Twelve pairs in 24 levels of a rectangular box, with constant pairing

A grain has 24 twofold levels at ε₁, …, ε₂₄ = 0, 0.8, 1.9, 3.1, 3.8, 5.9, 7.7, 9.6, 10.5, 10.5, 10.5, 11.7, 13.2, 13.4, 13.4, 16.3, 17.2, 17.4, 18, 19.2, 19.4, 20.3, 20.9, 23. With b_i† creating a pair in level i and n_i = b_i†b_i = 0 or 1, H = Σ 2ε_i n_i − Σ G_ij b_i†b_j, where G_ij = 0.3 for all i and j. Bound the lowest energy E of 24 electrons that are all paired (2,704,156 states).

Bounds are rounded outwards (lower ones down, upper ones up). Gaps come from the printed numbers.

The best single filling of twelve levels gives E ≤ 152 − 3.6 = 148.4. Second-order perturbation theory lowers that by 0.3²/3 + 0.3²/3.4 + 0.3²/3.4 + 0.3²/5.4 + … (144 terms) ≈ 0.806, to 147.594, which the bounds below show to be over E. ⟨H⟩ is linear in the positive matrix P_ij = ⟨b_i†b_j⟩ of trace 12, and a single pair's energies are ≥ −0.61, 1.21, 3.42, 5.82, …, so E ≥ 12·(−0.61) = −7.32. Yang's cap of 12·13/24 = 13/2 on P's eigenvalues gives E ≥ (13/2)·(−0.61) + (11/2)·1.21 ≥ 2.69.

Projected BCS gives E ≤ 146.762, a gain of 1.638 on the single filling, and gaps are shares of that. Minimizing ⟨H⟩ under more and more conditions that every state obeys (⪰ 0 marks a Gram matrix) gives lower bounds:
(1) P ⪰ 0, ⟨n_i⟩ ≤ 1 and Σ⟨n_i⟩ = 12 (300 moments, 0.1 s): E ≥ 96.013, gap 3098%. This optimum has |P(1,2)| = 1.00, above √((1 − ⟨n₁⟩)(1 − ⟨n₂⟩)) = √((1 − 1.00)(1 − 1.00)), which (2) forbids.
(2) Holes, ⟨b_i b_j†⟩ ⪰ 0 (300 moments, 0.1 s): E ≥ 145.909, gap 52%.
(3) Positive density matrices for all 276 sets of two levels (576 moments, 0.9 s): E ≥ 145.909, no gain to these digits.
(4) ⟨n_i n_j⟩ ⪰ 0 and Σ_j ⟨n_i n_j⟩ = 12⟨n_i⟩ (576 moments, 1 s): E ≥ 146.507, gap 16%.
(5) The 48 matrices ⟨m b_i†b_j + (1 − m) b_j b_i†⟩ ⪰ 0, with m = n_k or 1 − n_k and i, j ≠ k (576 moments, 2 s): E ≥ 146.507, no gain to these digits.
At (5), dropping (2) gives 146.458, (3) gives 145.936 and (4) gives 146.162.

Some of the moments at some of these optima (uncertified), beside the trial states':
optimum | (1) | (2) | (4) | projected BCS
⟨n₁⟩ | 1.00 | 0.99 | 1.00 | 1.00
⟨n₉⟩ | 0.89 | 0.77 | 0.93 | 0.94
⟨n₁₀⟩ | 0.89 | 0.77 | 0.93 | 0.94
⟨n₁₁⟩ | 0.89 | 0.77 | 0.93 | 0.94
⟨n₁₂⟩ | 0.39 | 0.58 | 0.81 | 0.86
⟨n₁₃⟩ | 0.19 | 0.38 | 0.14 | 0.12
⟨n₁₄⟩ | 0.18 | 0.36 | 0.12 | 0.10
⟨n₁₅⟩ | 0.18 | 0.36 | 0.12 | 0.10
⟨n₁₆⟩ | 0.07 | 0.06 | 0.03 | 0.02
⟨n₂₄⟩ | 0.02 | 0.01 | 0.005 | 0.004
P(12,1) | 0.62 | 0.05 | 0.02 | 0.02
P(12,11) | 0.59 | 0.31 | 0.10 | 0.09
P(12,13) | 0.27 | 0.45 | 0.25 | 0.19
P(12,14) | 0.26 | 0.43 | 0.22 | 0.18
P(12,24) | 0.09 | 0.06 | 0.03 | 0.04
P's top eigenvalue | 12.00 | 3.12 | 1.72 | 1.59

In all, E is 146.507 to 146.762, with the lower bound from step (4), whose own certificate isn't printed. Other sectors are bounded by separate runs of step (5) and of the trial states. A single electron added to level 13 blocks it and brings ε = 13.2, for an energy of 160.272 to 160.418, while 12 pairs have 146.507 to 146.762 and 13 have 171.860 to 172.172. The first minus the mean of the other two, an odd–even difference, is 0.805 to 1.235, so an unpaired electron in this level costs energy.